Beyond T2 with three-electron density matrices: protonated hydrogen cyanide (HCNH⁺) with C–N at 1.7 Å, (8e, 8o)

The model geometry is linear, with these bond lengths in Å: C–N 1.14; C–H1 1.10; N–H2 1.02. From there C–N is set to 1.7 Å, the pieces moving rigidly. H is the Coulomb Hamiltonian of 8 electrons in the 8 natural orbitals of a ¹A₁ CASSCF/cc-pVDZ solution, with 3 inner orbitals (3 a₁) kept full. This finite model is defined by its integrals in double precision, and its lower bounds say nothing about the continuum.

Orbitals (C2v labels; main atomic weights):
1 (a₁): σ(N–H2); N 2s 53%, H2 1s 28%
2 (a₁): σ(C–N); N 2p 40%, C 2p 26%, N 2s 18%
3 (b₁), 4 (b₂): π(C–N); N 2p 62%, C 2p 38%
5 (b₁), 6 (b₂): π*(C–N); C 2p 61%, N 2p 38%
7 (a₁): σ*(C–N); C 2p 31%, C 2s 25%, N 2p 19%
8 (a₁): σ*(N–H2); H2 1s 61%, N 2p 22%

The determinant Φ with occupations |22220000⟩ lies at −92.7712 hartree. E is H's lowest singlet eigenvalue, in millihartree (mEh) from there, and −E will be called the correlation energy. How much of the gap that the two-electron conditions leave do the four three-electron conditions close, and which of them matter?

Energy bounds are rounded outwards (lower ones down, upper ones up). The gaps and percentages that follow come from the printed numbers, except the last sentence's shares, which are rounded to add up to 100%.

⟨H⟩ is linear in the one- and two-electron density matrices (the moments), so its minimum under conditions that every state obeys is a lower bound, here certified in interval arithmetic. The minimizing moments are called the optimum. With annihilators a, occupations n = a†a and their total N, ⟨B†B⟩ ≥ 0 for any linear combination B of monomials aa (D), a†a† (Q) or a†a (G). For aaa (T1) or a†aa (T2), the three-electron terms cancel in ⟨B†B + BB†⟩ ≥ 0. The moments are spin-invariant, and obey the sum rules ⟨X(N − 8)⟩ = ⟨XS_z⟩ = 0 for X = 1 or a†a.

Full CI (492 ¹A₁ functions) gives a state Ψ with the leading weights |22220000⟩ 0.729, |22200200⟩ 0.061, |22022000⟩ 0.061, |22111100⟩ 0.053, |21121010⟩ 0.020, |21210110⟩ 0.020. Ψ proves E ≤ −285.586 and is numerically exact, so a lower bound's gap to that is its own slack. With two-electron moments alone:
conditions | E ≥ | gap | gap over −E | seconds
DQG | −317.7 | 32.114 | 11% | 0.3
DQG+T1 | −303.77 | 18.184 | 6.4% | 0.6
DQG+T1+T2 | −291.32 | 5.734 | 2.0% | 3.4

T1 and T2 each ask only that a sum of two squares be positive. With three-electron moments as further unknowns, each square can be held positive alone: ⟨B†B⟩ ≥ 0 for B of type aaa (D3) and a†a†a† (Q3), which add up to T1, and a†aa (E3) and a†a†a (F3), which add up to T2. The sum rules, now also with X = a†a†aa, tie the 56 electron triples to the 28 pairs. The unknowns grow from 352 to 4,488, and the new conditions are matrices of these sizes, by spatial symmetry.
operators | a₁ | a₂ | b₁ | b₂
D3, Q3, spin 1/2 | 52 | 32 | 42 | 42
D3, Q3, spin 3/2 | 12 | 16 | 14 | 14
E3, F3, spin 1/2 | 160 | 96 | 128 | 128
E3, F3, spin 3/2 | 64 | 48 | 56 | 56

Each line below adds some of them to DQG+T1+T2. An eigenvalue is the least value of a condition's mean square over B with coefficients of norm 1, and the last column has those below −10⁻⁵ of the conditions left out, at the optimum found. That optimum is uncertified. Its three-electron moments do not enter ⟨H⟩ and need not be unique, so one violated inequality can sometimes be mended at no cost, even where the whole condition cannot.
added | E ≥ | gap over −E | share of the DQG+T1+T2 gap closed | seconds | eigenvalues
D3 and Q3 | −291.31 | 2.0% | 0.2% | 95 | E3 −0.027, F3 −0.027
E3 | −287.471 | 0.66% | 67% | 83 | D3 −0.00019, Q3 −0.0012, F3 −0.0026
F3 | −287.191 | 0.56% | 72% | 73 | D3 −0.0013, Q3 −0.00012, E3 −0.0025
E3 and F3 | −286.547 | 0.34% | 83% | 85 | D3 −0.00013, Q3 −0.00006
all four | −286.529 | 0.33% | 84% | 89 | –

With D3 and Q3, the optimum violates F3, for example on orbitals 2 [σ(C–N)], 3, 4 [π(C–N)] and 5, 6 [π*(C–N)]. Take B₁ = a†₂↑a†₅↑a₃↓, B₂ = a†₂↑a†₄↑a₆↓ and B₃ = a†₂↑a†₃↑a₅↓.
rounded mean of | Ψ | optimum
B₁†B₁ = (1−n₂↑)n₃↓(1−n₅↑) = n₃↓ − n₂↑n₃↓ − n₃↓n₅↑ + n₂↑n₃↓n₅↑ | 0.0229 | 0.0246
B₂†B₂ = (1−n₂↑)(1−n₄↑)n₆↓ | 0.0058 | 0.0026
B₃†B₃ = (1−n₂↑)(1−n₃↑)n₅↓ | 0.0058 | 0.0026
B₁†B₂ = (1−n₂↑)a†₃↓a†₄↑a₆↓a₅↑ | −0.0037 | −0.0023
B₁†B₃ = −(1−n₂↑)a†₃↑a†₃↓a₅↓a₅↑ | 0.0102 | 0.0085
B₂†B₃ = −(1−n₂↑)a†₃↑a†₆↓a₅↓a₄↑ | −0.0022 | 0.0007
For B = B₁ + B₂ − 2B₃, the last column gives ⟨B†B⟩ = 0.0246 + 0.0026 + 4×0.0026 − 2×0.0023 − 4×0.0085 − 4×0.0007 = −0.0038, against 0.0125 in Ψ. T2 lets this pass, because the optimum's ⟨BB†⟩ is about 3.2, which makes up for it. Imposing this 3×3 block alone gains next to nothing.

With F3, the optimum violates E3, for example on orbitals 3, 4 [π(C–N)], 5, 6 [π*(C–N)] and 8 [σ*(N–H2)]. Take B₁ = a†₆↓a₈↑a₄↑, B₂ = a†₅↓a₈↑a₃↑, B₃ = a†₄↓a₈↑a₆↑ and B₄ = a†₃↓a₈↑a₅↑.
rounded mean of | Ψ | optimum
B₁†B₁ = n₄↑(1−n₆↓)n₈↑ = n₄↑n₈↑ − n₄↑n₆↓n₈↑ | 0.00639 | 0.00651
B₂†B₂ = n₃↑(1−n₅↓)n₈↑ | 0.00639 | 0.00651
B₃†B₃ = (1−n₄↓)n₆↑n₈↑ | 0.00102 | 0.00111
B₄†B₄ = (1−n₃↓)n₅↑n₈↑ | 0.00102 | 0.00111
B₁†B₂ = −n₈↑a†₄↑a†₅↓a₆↓a₃↑ | −0.00097 | −0.00080
B₁†B₃ = −n₈↑a†₄↑a†₄↓a₆↓a₆↑ | 0.00224 | 0.00221
B₁†B₄ = n₈↑a†₃↓a†₄↑a₆↓a₅↑ | −0.00095 | −0.00124
B₂†B₃ = n₈↑a†₃↑a†₄↓a₆↑a₅↓ | −0.00095 | −0.00124
B₂†B₄ = −n₈↑a†₃↑a†₃↓a₅↓a₅↑ | 0.00224 | 0.00221
B₃†B₄ = −n₈↑a†₃↓a†₆↑a₅↑a₄↓ | −0.00052 | −0.00041
For B = B₁ − B₂ − 2B₃ + 2B₄, the last column gives ⟨B†B⟩ = 0.00651 + 0.00651 + 4×0.00111 + 4×0.00111 + 2×0.00080 − 4×0.00221 − 4×0.00124 − 4×0.00124 − 4×0.00221 + 8×0.00041 = −0.00082, against 0.00152 in Ψ. T2 lets this pass, because the optimum's ⟨BB†⟩ is about 4.6, which makes up for it. Imposing this 4×4 block alone gains next to nothing.

The optima can be compared with Ψ. In this selection, n with no arrow counts both spins, and S is an orbital's spin.
rounded mean of | Ψ | all four | DQG+T1+T2 | DQG
n₁ | 1.980 | 1.980 | 1.979 | 1.971
n₂ | 1.915 | 1.913 | 1.911 | 1.908
n₃, n₄ | 1.749 | 1.747 | 1.738 | 1.734
n₅, n₆ | 0.248 | 0.250 | 0.259 | 0.259
n₇ | 0.093 | 0.095 | 0.099 | 0.108
n₈ | 0.018 | 0.019 | 0.019 | 0.029
a†₅↑a†₅↓a₃↓a₃↑ | −0.254 | −0.254 | −0.252 | −0.257
a†₇↑a†₇↓a₂↓a₂↑ | −0.116 | −0.117 | −0.120 | −0.137
a†₈↑a†₈↓a₁↓a₁↑ | −0.062 | −0.063 | −0.063 | −0.084
S₃·S₄ | −0.040 | −0.040 | −0.044 | −0.047
S₅·S₇ | −0.017 | −0.017 | −0.018 | −0.015

So −286.529 ≤ E ≤ −285.586. The three-electron conditions divide the gap by about 5.734/0.943 = 6.1, for 26 times the run time. What is left is the sum of the certificate's squares in Ψ. In the one found, before rounding, E3 holds 48%, F3 holds 47%, D3 holds 4% and the others 1%.